Casimir bounds for a Heisenberg magnet in a field on a hexagon

Site i has spin sᵢ and spin vector Sᵢ (ħ = 1). Enclose the lowest eigenvalue E₀ of
  (a) H = S₁·S₂ + S₁·S₆ + S₂·S₃ + S₃·S₄ + S₄·S₅ + S₅·S₆ − 2Σᵢ Sᵢᶻ, with all spins 1
  (b) H = S₁·S₂ + S₁·S₆ + S₂·S₃ + S₃·S₄ + S₄·S₅ + S₅·S₆ − 4Σᵢ Sᵢᶻ, with all spins 5/2
  (c) H = 2S₁·S₂ + 3S₁·S₆ + S₂·S₃ + 2S₃·S₄ + S₄·S₅ + 2S₅·S₆ − 3Σᵢ Sᵢᶻ, with all spins 1/2
  (d) H = S₁·S₂ + 3S₁·S₆ + 3S₂·S₃ + S₃·S₄ + 3S₄·S₅ + S₅·S₆ − (3/2)Σᵢ Sᵢᶻ, with all spins 1/2

(a) Giving each term its own lowest eigenvalue, E₀ ≥ −24. Larger blocks can do better, and the addition of angular momenta solves some of them.

Two groups of sites whose spins add up to p and q have, at total spin S, a scalar product of at least [S(S+1) − p(p+1) − q(q+1)]/2. When a block's field μ equals one of its allowed values of S, S(S+1)/2 − μS is least there. Allowing single bonds to take shares of the field, write H as the sum of the left sides in
  S₁·S₂ − (S₁ + S₂)ᶻ ≥ (2 − 2·2)/2 − 1 = −2
  S₁·S₆ − (S₁ + S₆)ᶻ ≥ −2
  S₂·S₃ − (S₂ + S₃)ᶻ ≥ −2
  S₃·S₄ − (S₃ + S₄)ᶻ ≥ −2
  S₄·S₅ − (S₄ + S₅)ᶻ ≥ −2
  S₅·S₆ − (S₅ + S₆)ᶻ ≥ −2
The shared terms add up: −1 − 1 = −2 for S₁ᶻ, S₂ᶻ, S₆ᶻ, S₃ᶻ, S₄ᶻ, S₅ᶻ. So E₀ ≥ −12. Allowing stars (a site with some of its neighbours) gains nothing.

For an upper bound, take the state with
  S₂ + S₄ + S₆ (spin 3) and S₁ + S₃ + S₅ (spin 3) coupled to spin 2 up, with scalar product −9 and ⟨S₁ᶻ⟩ = ⟨S₂ᶻ⟩ = ⟨S₃ᶻ⟩ = ⟨S₄ᶻ⟩ = ⟨S₅ᶻ⟩ = ⟨S₆ᶻ⟩ = 1/3
In a group of sites at its largest spin p, Sᵢ acts as sᵢ/p times the group's spin, and an inner bond gives sᵢsⱼ. The moments follow from a rule: if spins p and q are coupled to total spin S with Sᶻ = S, the first has the mean z component [S(S+1) + p(p+1) − q(q+1)]/(2S + 2). This gives ⟨H⟩ = −1 − 1 − 1 − 1 − 1 − 1 − 2·2 = −10.

Hence −12 ≤ E₀ ≤ −10, a gap of 20% of the trial energy's depth below the spectrum's mean (at 0). Numerically (uncertified) E₀ ≈ −10.4617, so the lower bound has 77% of the slack.

(b) Term by term, E₀ ≥ −225/2.

Allowing single bonds to take shares of the field, write H as the sum of the left sides in
  S₁·S₂ − 2(S₁ + S₂)ᶻ ≥ (6 − 2·(35/4))/2 − 4 = −39/4
  S₁·S₆ − 2(S₁ + S₆)ᶻ ≥ −39/4
  S₂·S₃ − 2(S₂ + S₃)ᶻ ≥ −39/4
  S₃·S₄ − 2(S₃ + S₄)ᶻ ≥ −39/4
  S₄·S₅ − 2(S₄ + S₅)ᶻ ≥ −39/4
  S₅·S₆ − 2(S₅ + S₆)ᶻ ≥ −39/4
Here −1·2 − 1·2 = −4 for S₁ᶻ, S₂ᶻ, S₆ᶻ, S₃ᶻ, S₄ᶻ, S₅ᶻ. So E₀ ≥ −117/2 = −58.5. Allowing stars gains nothing.

For an upper bound, take the state with
  S₂ + S₄ + S₆ (spin 15/2) and S₁ + S₃ + S₅ (spin 15/2) coupled to spin 5 up, with scalar product −195/4 and ⟨S₁ᶻ⟩ = ⟨S₂ᶻ⟩ = ⟨S₃ᶻ⟩ = ⟨S₄ᶻ⟩ = ⟨S₅ᶻ⟩ = ⟨S₆ᶻ⟩ = 5/6
This gives ⟨H⟩ = −65/12 − 65/12 − 65/12 − 65/12 − 65/12 − 65/12 − 4·5 = −105/2 = −52.5.

Hence −58.5 ≤ E₀ ≤ −52.5, a gap of 11% of the trial energy's depth below the spectrum's mean (at 0).

(c) Term by term, E₀ ≥ −69/4.

If the spins of two groups of sites add up to p ≥ q, the scalar product of their spin vectors is at least −q(p + 1). Allowing single bonds to take shares of the field, write H as the sum of the left sides in
  2[S₁·S₂ − (S₁ + S₂)ᶻ] ≥ 2[(2 − 2·(3/4))/2 − 1] = −3/2
  2S₁·S₆ ≥ −2·(1/2)·(3/2) = −3/2
  S₁·S₆ − (S₁ + S₆)ᶻ ≥ (2 − 2·(3/4))/2 − 1 = −3/4
  S₂·S₃ − (S₂ + S₃)ᶻ ≥ −3/4
  2[S₃·S₄ − (S₃ + S₄)ᶻ] ≥ −3/2
  S₄·S₅ − (S₄ + S₅)ᶻ ≥ −3/4
  2[S₅·S₆ − (S₅ + S₆)ᶻ] ≥ −3/2
Here −2 − 1 = −3 for S₁ᶻ, S₂ᶻ, S₄ᶻ; 2 + 1 = 3 for S₁·S₆; −1 − 2 = −3 for S₆ᶻ, S₃ᶻ, S₅ᶻ. So E₀ ≥ −33/4 = −8.25. Allowing stars gains nothing.

For an upper bound, take the state with
  the singlet S₁·S₆ = −3/4
  S₂ᶻ = S₃ᶻ = S₄ᶻ = S₅ᶻ = 1/2
A bond between separate factors of the state gives ⟨Sᵢᶻ⟩⟨Sⱼᶻ⟩. This gives ⟨H⟩ = 3·(−3/4) + (1/2)·(1/2) + 2·(1/2)·(1/2) + (1/2)·(1/2) − 3·2 = −29/4 = −7.25.

Hence −8.25 ≤ E₀ ≤ −7.25, a gap of 14% of the trial energy's depth below the spectrum's mean (at 0). Numerically E₀ ≈ −7.6160, so the lower bound has 63% of the slack.

(d) Term by term, E₀ ≥ −27/2.

Allowing single bonds to take shares of the field, write H as the sum of the left sides in
  S₁·S₂ − (S₁ + S₂)ᶻ ≥ −3/4
  (5/2)S₁·S₆ ≥ −(5/2)·(1/2)·(3/2) = −15/8
  (1/2)[S₁·S₆ − (S₁ + S₆)ᶻ] ≥ (1/2)[(2 − 2·(3/4))/2 − 1] = −3/8
  (5/2)S₂·S₃ ≥ −15/8
  (1/2)[S₂·S₃ − (S₂ + S₃)ᶻ] ≥ −3/8
  S₃·S₄ − (S₃ + S₄)ᶻ ≥ −3/4
  (5/2)S₄·S₅ ≥ −15/8
  (1/2)[S₄·S₅ − (S₄ + S₅)ᶻ] ≥ −3/8
  S₅·S₆ − (S₅ + S₆)ᶻ ≥ −3/4
Here −1 − 1/2 = −3/2 for S₁ᶻ, S₂ᶻ, S₄ᶻ; 5/2 + 1/2 = 3 for S₁·S₆, S₂·S₃, S₄·S₅; −1/2 − 1 = −3/2 for S₆ᶻ, S₃ᶻ, S₅ᶻ. So E₀ ≥ −9.

Allowing stars, write H as the sum of the left sides in
  (3/2)S₁·S₆ ≥ −(3/2)·(1/2)·(3/2) = −9/8
  (3/2)[S₁·S₆ − (S₁ + S₆)ᶻ] ≥ (3/2)[(2 − 2·(3/4))/2 − 1] = −9/8
  (3/2)[S₂·S₃ − (S₂ + S₃)ᶻ] ≥ −9/8
  (3/2)[S₄·S₅ − (S₄ + S₅)ᶻ] ≥ −9/8
  S₂·(S₁ + S₃) ≥ −(1/2)·2 = −1
  (1/2)S₃·(S₂ + S₄) ≥ −(1/2)·(1/2)·2 = −1/2
  (1/2)S₄·(S₃ + S₅) ≥ −1/2
  S₅·(S₄ + S₆) ≥ −1
Here 3/2 + 3/2 = 3 for S₁·S₆; 3/2 + 1 + 1/2 = 3 for S₂·S₃; 3/2 + 1/2 + 1 = 3 for S₄·S₅; 1/2 + 1/2 = 1 for S₃·S₄. So E₀ ≥ −15/2 = −7.5.

For an upper bound, take the state with
  the singlets S₁·S₆ = S₂·S₃ = S₄·S₅ = −3/4
This gives ⟨H⟩ = 3·(−3/4) + 3·(−3/4) + 3·(−3/4) = −27/4 = −6.75.

Hence −7.5 ≤ E₀ ≤ −6.75, a gap of 11% of the trial energy's depth below the spectrum's mean (at 0). Numerically E₀ ≈ −6.8640, so the lower bound has 85% of the slack.